Bounds on the magnetization of the t–J model on a chain with triangles and five sites per cell at n = 4/5

Spin-½ electrons move on an infinite one-dimensional lattice with sites A, B, C, D and E in each cell, and the operators c are projected so that no site is doubly occupied. Each cell's bonds, with the far end's cell offset in brackets, are of three types:
  α: A–C, A–E, C–A(1), E–A(1)
  β: B–C, B–E, C–D, D–E
  γ: C–E
Coordination numbers are 4 for A, 2 for B and D, and 5 for C and E.

  H = Σ_bonds [−t T_ij + J(S_i·S_j − (1/4) n_i n_j)],

with T_ij = Σ_σ (c†_iσ c_jσ + h.c.), n_i = n_i↑ + n_i↓ and S_i the spin at i. Here t = 1 and J = 1. There are n = 4/5 electrons per site, or 4 per cell. Let m be twice the total Sᶻ per site, and e(m) the lowest energy per site at that m. How large can m be in a ground state, with and without a field term −b m?

Bounds are rounded outwards (lower ones down, upper ones up), and the lines' intercepts down. Percentages come from the printed numbers, and the percentage of saturation is rounded up.

Lower bounds come from Anderson's argument. In a symmetry-averaged state equivalent terms have equal means, so one cell of H − μ Σ n_i − 2bSᶻ has the same mean as any cluster operator h with the same total coefficient for each type of term. That mean is at least the lowest level of h over all particle numbers. The equivalent sites are B ~ D and C ~ E. The coefficients are optimized on the sites A0 B0 C0 D0 E0, and then on A0 B0 C0 D0 E0 A1 B1 C1 D1 E1, there with T_ij and S_i·S_j allowed on further pairs, in 12 s a point. Sites are named by position, so B1 is site B of cell 1. Upper bounds are from matrix-product states of bond dimension up to 56. The gap between the two is given relative to the energy 0.7568 that the lowest trial state gains over uncorrelated sites, filled at random. These have energy −0.2880.

At m = 1/5, with sites numbered from 1 as listed, the coefficients on five sites, at μ = 0.495 and b = 0, round to
  h = −4(T_13 + T_15)/2 − 4(T_23 + T_25 + T_34 + T_45)/4 − T_35 + 4(S_1·S_3 + S_1·S_5)/2 + 4(S_2·S_3 + S_2·S_5 + S_3·S_4 + S_4·S_5)/4 + S_3·S_5 − (n_1 n_3 + n_1 n_5)/2 − (n_2 n_3 + n_2 n_5 + n_3 n_4 + n_4 n_5)/4 − 0.25 n_3 n_5 − 0.495 n_1 − 0.99(n_2 + n_4)/2 − 0.99(n_3 + n_5)/2.
With 0, 1, 2, … electrons the lowest levels are about 0.00, −4.50, −7.63, −8.061, −8.063, −7.89. The proved minimum gives e ≥ [−8.0630 + 0.495 × 4]/5 = −1.2166.

At m = 2/3, the coefficients on five sites, at μ = 0 and b = 1.54, round to
  h = −4(T_13 + T_15)/2 − 4(T_23 + T_25 + T_34 + T_45)/4 − T_35 + 4(S_1·S_3 + S_1·S_5)/2 + 4(S_2·S_3 + S_2·S_5 + S_3·S_4 + S_4·S_5)/4 + S_3·S_5 − (n_1 n_3 + n_1 n_5)/2 − (n_2 n_3 + n_2 n_5 + n_3 n_4 + n_4 n_5)/4 − 0.25 n_3 n_5 − 3.08 Sᶻ_1 − 6.16(Sᶻ_2 + Sᶻ_4)/2 − 6.16(Sᶻ_3 + Sᶻ_5)/2.
The levels are about 0.00, −5.54, −7.08, −8.62, −9.163, −8.24. The proved minimum gives e ≥ [−9.1630 + 1.54 × 10/3]/5 ≥ −0.8060. A separate certificate, not shown, has less rounded coefficients, and its own minimum over all particle numbers gives −0.8057.

The table's other lower bounds, including all those on 10 sites, come from separate certificates that are not shown. Unless stated otherwise, what follows uses the better lower bound in each row. Full polarization is m = 4/5. Each certificate holds at every m, as a line of slope b below e(m).
m | lower bound, 5 sites | lower bound, 10 sites | upper bound | gap | the better bound's line
0 | −1.2166 | −1.0625 | −1.0446 | 2.4% | −1.0625
1/5 | −1.2166 | −1.0624 | −1.0446 | 2.4% | −1.0626 + 0.001m
2/5 | −1.2166 | −1.0540 | −1.0448 | 1.2% | −1.3284 + 0.686m
8/15 | −1.0112 | −0.8721 | −0.8578 | 1.9% | −1.6204 + 1.403m
3/5 | −0.9084 | −0.7779 | −0.7639 | 1.8% | −1.6629 + 1.475m
2/3 | −0.8057 | −0.6773 | −0.6645 | 1.7% | −1.6867 + 1.514m
4/5 | −0.6002 | −0.4745 | −0.4654 | 1.2% | –
At full polarization any large enough b will do, so no line is listed.

Without a field, no line may lie above a trial energy at the ground state's m. Here the state with m = 2/5 reaches −1.0448, so m ≤ (−1.0448 + 1.6204)/1.403 ≤ 0.42. That is 53% of saturation at most. By convexity and spin reversal e(0) is the minimum, so full polarization costs at least −0.4745 + 1.0448 = 0.5703 and at most −0.4654 + 1.0625 = 0.5971 per site. To beat the state with m = 3/5, saturation needs b ≥ (−0.4745 + 0.7639)/0.2 ≥ 1.447.

In a field, m minimizes e − bm. A line a + sm and a trial value Φ of e − bm then require a + (s − b)m ≤ Φ.
  At b = 0.3 the state with m = 2/5 reaches −1.1648, so m ≥ (−1.1648 + 1.0626)/(0.001 − 0.3) ≥ 0.34 and m ≤ (−1.1648 + 1.6204)/(1.403 − 0.3) ≤ 0.42.
  At b = 0.6 the state with m = 2/5 reaches −1.2848, so m ≥ (−1.2848 + 1.0626)/(0.001 − 0.6) ≥ 0.37 and m ≤ (−1.2848 + 1.6204)/(1.403 − 0.6) ≤ 0.42.
  At b = 0.9 the state with m = 2/5 reaches −1.4048, so m ≥ (−1.4048 + 1.0626)/(0.001 − 0.9) ≥ 0.38 and m ≤ (−1.4048 + 1.6204)/(1.403 − 0.9) ≤ 0.43.
  At b = 1.2 the state with m = 2/5 reaches −1.5248, so m ≥ (−1.5248 + 1.0626)/(0.001 − 1.2) ≥ 0.38 and m ≤ (−1.5248 + 1.6204)/(1.403 − 1.2) ≤ 0.48.

Convexity also brackets the field that holds a given m between chords (lower limits under 0.01 are left out):
  m = 1/5: b ≤ (−1.0448 + 1.0624)/0.2 ≤ 0.09
  m = 2/5: b ≤ (−0.7639 + 1.0540)/0.2 ≤ 1.46
  m = 8/15: b ≥ (−0.8721 + 1.0448)/(2/15) ≥ 1.29 and b ≤ (−0.4654 + 0.8721)/(4/15) ≤ 1.53
  m = 3/5: b ≥ (−0.7779 + 1.0448)/0.2 ≥ 1.33 and b ≤ (−0.4654 + 0.7779)/0.2 ≤ 1.57
  m = 2/3: b ≥ (−0.6773 + 1.0448)/(4/15) ≥ 1.37 and b ≤ (−0.4654 + 0.6773)/(2/15) ≤ 1.59